Contact forces on a line: energy bounds for AAAABC with masses 4 : 3 : 2

Particles on a continuous line, at zero total momentum, have H = Σpᵢ²/2mᵢ − Σgᵢⱼ δ(xᵢ − xⱼ), with ħ = 1, masses m_A = 4, m_B = 3 and m_C = 2, and couplings g_AA = 0, g_AB = 1, g_AC = 1 and g_BC = 3. Like particles are bosons. Bound the bottom E of the spectrum of AAAABC, and test its stability.

Bounds given as decimals are rounded outwards (lower ones down, upper ones up), and decimal values of ε down. Percentages come from the printed numbers.

Pairs. If the kinetic energy is shared out as Σaᵢⱼpᵢⱼ², with pᵢⱼ conjugate to xᵢ − xⱼ, each attractive pair contributes at least −g²/4a. With μ the reduced mass, the naive a = 1/(10μ) drops the pairs' overall motion, and Hall and Post's a = (mᵢ + mⱼ)/(2μΣm) does not. Their optimized version also mixes spectators' momenta into each pᵢⱼ (particles are numbered alphabetically). Percentages are gaps to the best upper bound, relative to its size.
The attractive pairs AB, AC and BC get a = (7/120, 3/40, 1/12) and E ≥ 4 × (−30/7) + 4 × (−10/3) − 27 = −1207/21 (216%), or a = (7/72, 3/28, 25/252) and E ≥ 4 × (−18/7) + 4 × (−7/3) − 567/25 ≥ −42.30 (133%). With p₁₅ = (p₁ − p₅)/2 − (34/167)(p₂ + p₃ + p₄) − (79/334)p₆, p₁₆ = (p₁ − p₆)/2 − (26/183)(p₂ + p₃ + p₄) − (21/122)p₅ and p₅₆ = (p₅ − p₆)/2 + (1/13)(p₁ + p₂ + p₃ + p₄), the shares can be a = (0.1349, 0.1410, 0.3185), rounded down, and E ≥ −21.57 (19%).

Orderings. Cut space into the orderings of the particles, and split each contact's g into shares y and y′ for the two orderings that meet there. In one ordering, give the particles numbers u that step up by y from left to right. Completing the squares |∂ᵢΨ + 2mᵢuᵢΨ|², with Σmu shifted to 0, absorbs those shares and leaves the energy ε = −2[Σmu² − (Σmu)²/Σm], so E ≥ min ε. One choice is y = g/2. Another is Barta's, 2mᵢuᵢ = −∂ᵢ ln ψ for ψ = exp(−Σκᵢⱼ|xᵢ − xⱼ|) with κ = μg, and then ε is ψ's local energy. Mirror images are counted together.
Here κ = 0 (AA), 12/7 (AB), 4/3 (AC) and 18/5 (BC).
ordering | ε for y = g/2 | 2mu from ψ | its ε
AAAABC | −307/21 | −64/21, −64/21, −64/21, −64/21, 114/35, 134/15 | −26.37
AAAACB | −61/3 | −64/21, −64/21, −64/21, −64/21, 26/15, 366/35 | −23.63
AAABAC | −244/21 | −64/21, −64/21, −64/21, −6/35, 8/21, 134/15 | −821/35
AAABCA | −937/21 | −64/21, −64/21, −64/21, −6/35, 94/15, 64/21 | −217/15
AAACAB | −292/21 | −64/21, −64/21, −64/21, −14/15, −8/21, 366/35 | −21.95
AAACBA | −997/21 | −64/21, −64/21, −64/21, −14/15, 246/35, 64/21 | −275/21
AABAAC | −244/21 | −64/21, −64/21, −18/5, 8/21, 8/21, 134/15 | −1199/49
AABACA | −172/7 | −64/21, −64/21, −18/5, 8/21, 94/15, 64/21 | −15.48
AABCAA | −389/7 | −64/21, −64/21, −18/5, 18/5, 64/21, 64/21 | −10.05
AACAAB | −92/7 | −64/21, −64/21, −18/5, −8/21, −8/21, 366/35 | −23.83
AACABA | −76/3 | −64/21, −64/21, −18/5, −8/21, 246/35, 64/21 | −14.98
ABAAAC | −60/7 | −64/21, −246/35, 8/21, 8/21, 8/21, 134/15 | −147/5
ABAACA | −388/21 | −64/21, −246/35, 8/21, 8/21, 94/15, 64/21 | −20.41
ACAAAB | −28/3 | −64/21, −94/15, −8/21, −8/21, −8/21, 366/35 | −29.26
BAAAAC | −52/21 | −366/35, 8/21, 8/21, 8/21, 8/21, 134/15 | −38.25
Halving is limited by AABCAA, where u = (0, 0, 1/2, 2, 5/2, 5/2) and E ≥ −2[235/4 − (51/2)²/21] = −389/7 (206%). Barta's choice is limited by BAAAAC, and gives E ≥ −38.25 (110%).

Best shares. Maximizing min ε, with y + y′ ≥ g at each contact, is a convex problem, whose solution is rounded here. The last column compares its multipliers with the orderings' probabilities in the best one-term trial state, each rounded so that they add up to 1.
ordering | y | ε | probability
AAAABC | 0, 0, 0, 0.66, 1.59 | −18.87 | 0.075 / 0.057
AAAACB | 0, 0, 0, 0.51, 1.41 | −18.79 | 0.060 / 0.047
AAABAC | 0, 0, 0.34, 0.34, 1.61 | −18.78 | 0.075 / 0.063
AAABCA | 0, 0, 0.35, 1.54, −0.61 | −18.71 | 0.087 / 0.108
AAACAB | 0, 0, 0.15, 0.49, 1.3 | −18.78 | 0.057 / 0.047
AAACBA | 0, 0, 0.14, 1.46, −0.3 | −18.90 | 0.081 / 0.099
AABAAC | 0, 0.04, 0.66, 0, 1.6 | −18.87 | 0.067 / 0.057
AABACA | 0, 0.03, 0.65, 1.24, −0.6 | −18.84 | 0.081 / 0.099
AABCAA | 0, 0.03, 1.5, −0.24, 0 | −18.72 | 0.089 / 0.123
AACAAB | 0, −0.19, 0.85, 0, 1.29 | −18.93 | 0.052 / 0.043
AACABA | 0, −0.22, 0.86, 0.97, −0.29 | −18.72 | 0.075 / 0.090
ABAAAC | −0.26, 0.96, 0, 0, 1.57 | −18.70 | 0.054 / 0.041
ABAACA | −0.27, 0.97, 0, 1.22, −0.57 | −18.86 | 0.067 / 0.072
ACAAAB | −0.53, 1.19, 0, 0, 1.27 | −18.69 | 0.045 / 0.034
BAAAAC | 1.26, 0, 0, 0, 1.53 | −18.84 | 0.035 / 0.020
So E ≥ −18.93, and with six decimals in y, E ≥ −18.80 (3.4%, 0.1 s).

Upper bounds. The state exp(−Σ c × gap between neighbours) is continuous if each rate c depends only on the two groups that the gap separates, and an ordering then has weight Π1/c, as does its mirror image.
Barta's ψ has c = 64/21 (A|AAABC), 366/35 (B|AAAAC), 134/15 (C|AAAAB), 128/21 (AA|AABC), 1058/105 (AB|AAAC), 326/35 (AC|AAAB), 256/21 (BC|AAAA), 64/7 (AAA|ABC) and 1018/105 (AAB|AAC), and the weighted mean of its unrounded ε gives E ≤ −16.97. Rates (4.5, 9.4, 7.8, 8, 11, 10, 11, 10, 11) give −18.02, and a sum of six such terms gives −18.19 (10 s).

Result. The same method bounds the fragments, whose energies are the break-up thresholds. For the whole cluster, −18.80 ≤ E ≤ −18.19. The thresholds obey E(AAABC) ≥ −15.13, E(AABC) + E(AA) ≥ −11.64, E(ABC) + E(AAA) ≥ −8.37 and E(AAAA) + E(BC) ≥ −5.40, and the rest are no lower than the last, so AAAABC is stable by at least 3.0.